Hydrogen in a hard sphere with a trigonal field

In atomic units and without spin, H = ½p² − 1/r + 0.5(x³ − 3xy²) in the continuum ball r < 2, with ψ = 0 at its wall. Enclose E, the lowest level with L_z ≡ 0 mod 3, even parity in y and even parity in z. Levels are counted within that sector.

Bounds are rounded outwards (lower ones and floors down, upper ones up). Gaps come from the printed numbers.

Split off U = 0.5(x³ − 3xy²), which is at least −4 in the ball. The rest separates, and local energies bound its first levels:
level | orbital (m) | at least | with U = −4
1 | 1s | −0.126 | −4.126
2 | 3d (0) | 3.327 | −0.673
3 | 2s | 3.327 | −0.673
4 | 4f (3) | 5.342 | 1.342
5 | 5g (0) | 7.646 | 3.646

Try f = (2 − r)Y(0, 0), where Y(ℓ, m) are normalized spherical harmonics with Condon–Shortley signs, taken real and going as cos mφ.
  (x³ − 3xy²)Y(0, 0) = r³[−(2√70/35)Y(3, 3)], and ⟨r³⟩ = 10/7.
With ⟨½p²⟩ = 5/4 and ⟨1/r⟩ = 5/4, E ≤ 1.25 − 1.25 ≤ 0.000, and the variance is 0.8467. Temple's bound E ≥ ⟨H⟩ − variance/(ρ − ⟨H⟩) needs a floor ρ under level 2 but above ⟨H⟩, and −0.673 is too low.

To raise it, replace U by sU − 4(1 − s), so that every level rises with s. A floor ρ for one level then stays valid at larger s. There, each negative root of (H − ρ)v = μ(H − ρ)²v in a basis gives a floor ρ + 1/μ for one of the levels below (Lehmann). With 123 polynomials, and each s chosen beforehand from their Ritz values:
s | floor used | new floors, from level 1 | seconds, given the matrices
0.55 | 3.646 for level 5 | −1.933, 1.449, 1.525, 3.582 | 0.008
1 | 3.582 for level 4 | −0.150, 3.081, 3.319 | 0.007
With ρ = 3.081 as the floor for level 2, the single function f gives E ≥ 0.0000 − 0.8467/3.081 ≥ −0.28. Four orthogonal functions, each normalized, do better:
function | row of H | row of H² | coefficient
(2 − r)Y(0, 0) | 0, 0.6614, −0.4708, 0 | 0.8466, 3.6004, −3.3985, −1.8069 | 100
(2 − r)(r − 1)Y(0, 0) | 0.6614, 3.5000, −0.6228, −0.2992 | 3.6004, 20.6024, −8.2132, −9.6424 | −14
r³(2 − r)Y(3, 3) | −0.4708, −0.6228, 6.1875, 2.9924 | −3.3985, −8.2132, 64.5380, 129.0835 | 7
r³(2 − r)(r − 3/2)Y(3, 3) | 0, −0.2992, 2.9924, 15.9792 | −1.8069, −9.6424, 129.0835, 515.2983 | −2
That mixture has ⟨H⟩ ≈ −1436.4093/10249 ≈ −0.1402, ⟨H²⟩ ≈ 1066.8404/10249 ≈ 0.1041 and variance 0.0844, so −0.167 ≤ E ≤ −0.140.

Lehmann's lower bound is Temple's for the best mixture. Here it and Ritz's upper bound use polynomials in r, x, y and z that vanish at the wall, and Δ ≈ 3.23 is the distance to level 2.
degree | functions | Lehmann from 3.081 | Ritz | gap/Δ | seconds, given the matrices
1 | 1 | −0.28 | 0.01 | 0.090 | 0.003
2 | 2 | −0.182 | −0.120 | 0.019 | 0.005
3 | 4 | −0.160 | −0.124 | 0.011 | 0.004
4 | 7 | −0.1512 | −0.1458 | 0.0017 | 0.005
5 | 11 | −0.14943 | −0.14893 | 1.5e-4 | 0.004
7 | 23 | −0.149147 | −0.149092 | 1.7e-5 | 0.005
9 | 41 | −0.1491297 | −0.1491277 | 6.2e-7 | 0.006
The first floor, −0.673, is below E itself.

The best function has ⟨x³ − 3xy²⟩ ≈ −0.100 (f has 0), and its largest weights are 0.9953 on Y(0, 0), 0.0045 on Y(3, 3), 8.8e-5 on Y(2, 0), 1.3e-5 on Y(6, 6) and 3.2e-6 on Y(4, 0) (uncertified).

Scaling the applied field:
factor | steps in s | level 2's floor before | after | lower | upper
0.1 | 1 | 2.927 | 3.324 | −0.12524 | −0.12523
0.3 | 1 | 2.127 | 3.303 | −0.12711 | −0.12709
0.7 | 2 | 0.527 | 3.202 | −0.13660 | −0.13659
1 | 2 | −0.673 | 3.081 | −0.14913 | −0.14912
1.3 | 3 | −1.873 | 2.927 | −0.16688 | −0.16687